A moment bootstrap for the Hubbard model on a two-dimensional net with 14-rings and five sites per cell at n = 1

Spin-½ electrons move on an infinite two-dimensional lattice with sites A, B, C, D and E in each cell. Each cell's bonds, with the far end's cell offset in brackets, are of four types:
  α: A–C, A–C(0,1)
  β: B–D, D–E
  γ: C–D
  δ: E–B(1,1)
Coordination numbers are 2 for A, B and E, and 3 for C and D.

  H = −Σ_bonds t T_ij + Σ_sites (U/2) q_i²,

with T_ij = Σ_σ (c†_iσ c_jσ + h.c.) and q_i = n_i − 1. Here t = 1 and U = 8. There is n = 1 electron per site, and e is the ground-state energy per site. Which families of operators raise the lower bound on e most?

Bounds on e are rounded outwards (lower ones down, upper ones up). Gaps and percentages come from the rounded bounds.

For any operators O_a, the matrix ⟨O_a† O_b⟩ is positive semidefinite. The expectation values (moments) of a ground state averaged over the symmetries of H, particle–hole included, obey this. So the least energy of all symmetric moments that do, and that have the given density, is a lower bound, which a sum of squares certifies. Sites are named by position, so B10 is site B of cell (1,0). The equations of motion
  [c↑(A00), H] = 8(n↓(A00) − ½) c↑(A00) − [c↑(C00) + c↑(C01)],
  [c↑(B11), H] = −[c↑(E00) + c↑(D11)] + 8(n↓(B11) − ½) c↑(B11),
  [c↑(C01), H] = −[c↑(A00) + c↑(A01) + c↑(D01)] + 8(n↓(C01) − ½) c↑(C01)
suggest which O to try.

Positive density matrices on single bonds, kept throughout, give e ≥ −1.1242. At that optimum the amplitudes g = ⟨c†_i↑ c_j↑⟩ around site C have Σg² = 3 × 0.3841² ≈ 0.443, above Pauli's limit ⟨n↑⟩(1 − ⟨n↑⟩) = 0.500 × 0.500 ≈ 0.250. Operators are taken from windows: those of radius 0 to 3, counted in bonds, around the site D00 hold 1, 4, 8 and 12 sites. Taking as O every c_i and c†_i in the largest window gives −1.0157. That optimum has Σg² = 3 × 0.287² ≈ 0.247. The site is empty, spin up, spin down or doubly occupied with probabilities 0.045, 0.455, 0.455 and 0.045, for which Cauchy–Schwarz allows 0.455(√0.045 + √0.045)² ≈ 0.082, so no state has these moments. Adding b_iσ = (2n_i,−σ − 1)c_iσ gives −0.5020. With windows of radius 0, 1, 2 and 3 this bound is −1.1242, −0.8225, −0.5540 and −0.5020.

Upper bounds come from trial states. Uncorrelated sites, filled at random so as to minimize just the on-site terms, have energy 0. A Hartree–Fock state in a doubled cell (local spins up to 0.47, hardly any net spin) gives e ≤ −0.2930. Separate strips holding 17/18 of the bonds, in matrix-product states of bond dimension 120, give e ≤ −0.3383. A gap is the distance from a lower bound to −0.3383, relative to the energy 0.3383 gained over the uncorrelated sites.

Each round now tries every remaining family and keeps the best. One-site operators fill the window of radius 3, and the others that of radius 2, which has 7 bonds. Here a pair i, j is a bond; S is the spin. Adjoints and all spin components are included. The 3-site ρ is the density matrix of the sites B00 C00 D00, A00 C00 D00, B00 D00 E00, D00 E00 B11, A00 C00 C01 and A00 A01 C01. A ground state also has ⟨[H, O]⟩ = 0, which is tried for number-conserving O of low degree whose equation needs no new moments. Each entry is the rise of the rounded lower bound, in percent of the distance 0.1637 from −0.5020 to the upper bound, and 0 stands for anything under 0.05.
family | new moments at first | round 1 | round 2 | round 3 | round 4 | round 5 | round 6
{n_i, n_i², S_i, c†_i c_j} | 131 | 0 | 0 | 0 | 0 | 0 | 0
{c_i c_i, c_i c_j} | 43 | 0 | 0 | 0 | 0 | 0 | 0
q_i c_j | 73 | 11.6 | 0.5 | 0.2 | 0.5 | 0.3 | kept
S_i c_j | 82 | 39.8 | kept | kept | kept | kept | kept
c†_i c_j c_j | 70 | 2.2 | 0.6 | 0.4 | 0.7 | kept | kept
S_i S_j | 25 | 0 | 0 | 0 | 0 | 0 | 0
{c†_i b_j, b†_i b_j} | 134 | 0 | 0 | 0 | 0 | 0 | 0
S_i b_j | 82 | 34.1 | 13.2 | kept | kept | kept | kept
q_i b_j | 73 | 8.7 | 0.2 | 0.2 | 0.5 | 0.2 | 0.1
3-site ρ | 192 | 15.5 | 3.2 | 4.3 | kept | kept | kept
⟨[H, O]⟩ = 0 | 0 | 0 | 0.3 | 0.3 | 0.2 | 0.1 | 0.2
Most of what 3-site ρ offered in round 1 is also supplied by S_i c_j.

In the ladder each row adds to those above it. The last columns are some uncertified means at one optimum. Sums and limits use their unrounded values.
added | moments | largest matrix | seconds for this solve alone | lower bound | gap | T_ij on α | T_ij on β | T_ij on γ | T_ij on δ | S_i·S_j on γ | Σg² | its Cauchy–Schwarz limit
bonds only | 28 | 4 | <0.1 | −1.1242 | 232% | 1.537 | 1.537 | 1.537 | 1.537 | −0.615 | 0.443 | 0.148
c_i | 37 | 12 | <0.1 | −1.0157 | 200% | 1.149 | 1.149 | 1.149 | 1.149 | −0.682 | 0.247 | 0.082
b_i | 68 | 24 | <0.1 | −0.5020 | 48% | 0.733 | 0.719 | 0.670 | 0.775 | −0.464 | 0.095 | 0.099
S_i c_j | 150 | 38 | <0.1 | −0.4369 | 29% | 0.720 | 0.650 | 0.586 | 0.763 | −0.297 | 0.086 | 0.108
S_i b_j | 260 | 52 | <0.1 | −0.4153 | 23% | 0.704 | 0.636 | 0.552 | 0.716 | −0.272 | 0.081 | 0.103
3-site ρ | 404 | 52 | 0.1 | −0.4083 | 21% | 0.690 | 0.623 | 0.563 | 0.728 | −0.285 | 0.079 | 0.102
c†_i c_j c_j | 485 | 66 | 0.2 | −0.4071 | 20% | 0.687 | 0.621 | 0.563 | 0.723 | −0.287 | 0.079 | 0.101
q_i c_j | 584 | 80 | 0.2 | −0.4066 | 20% | 0.685 | 0.619 | 0.562 | 0.721 | −0.287 | 0.078 | 0.101
⟨[H, O]⟩ = 0 | 584 | 80 | 0.4 | −0.4063 | 20% | 0.690 | 0.619 | 0.555 | 0.719 | −0.285 | 0.079 | 0.102
all the others at once | 1108 | 94 | 1 | −0.4038 | 19% | 0.693 | 0.624 | 0.562 | 0.704 | −0.281 | 0.080 | 0.103
A spin with three neighbours has Σ_j S_i·S_j ≥ −1.25. In the row 'b_i', site C holds a spin with probability 0.888, which allows −1.110, yet the sum is −1.537. The later rows respect this to 0.01 at that site.

From the bound −0.4063 after round 6, leaving out c_i costs 0.0503; b_i costs 0.0460; S_i c_j costs 0.0189; S_i b_j costs 0.0123; 3-site ρ costs 0.0069; c†_i c_j c_j costs 0.0010; q_i c_j costs 0.0006; ⟨[H, O]⟩ = 0 costs 0.0003.

The gap 0.0655 of the best bound splits among the terms of H by the difference of their uncertified means:
term | coefficient per site | mean in the bound | in the best trial state | part of the gap
q_i² on A | 0.8 | 0.0870 | 0.0615 | −0.020
q_i² on B and E | 1.6 | 0.0800 | 0.0686 | −0.018
q_i² on C | 0.8 | 0.1164 | 0.0866 | −0.024
q_i² on D | 0.8 | 0.1068 | 0.0844 | −0.018
T_ij on α bonds | −0.4 | 0.6931 | 0.5119 | 0.072
T_ij on β bonds | −0.4 | 0.6239 | 0.5015 | 0.049
T_ij on γ bonds | −0.2 | 0.5616 | 0.4767 | 0.017
T_ij on δ bonds | −0.2 | 0.7041 | 0.6666 | 0.008

Result: −0.4038 ≤ e ≤ −0.3383, a gap of 19%. The best mean-field energy found, −0.2930, is too high by 0.0453 to 0.1108.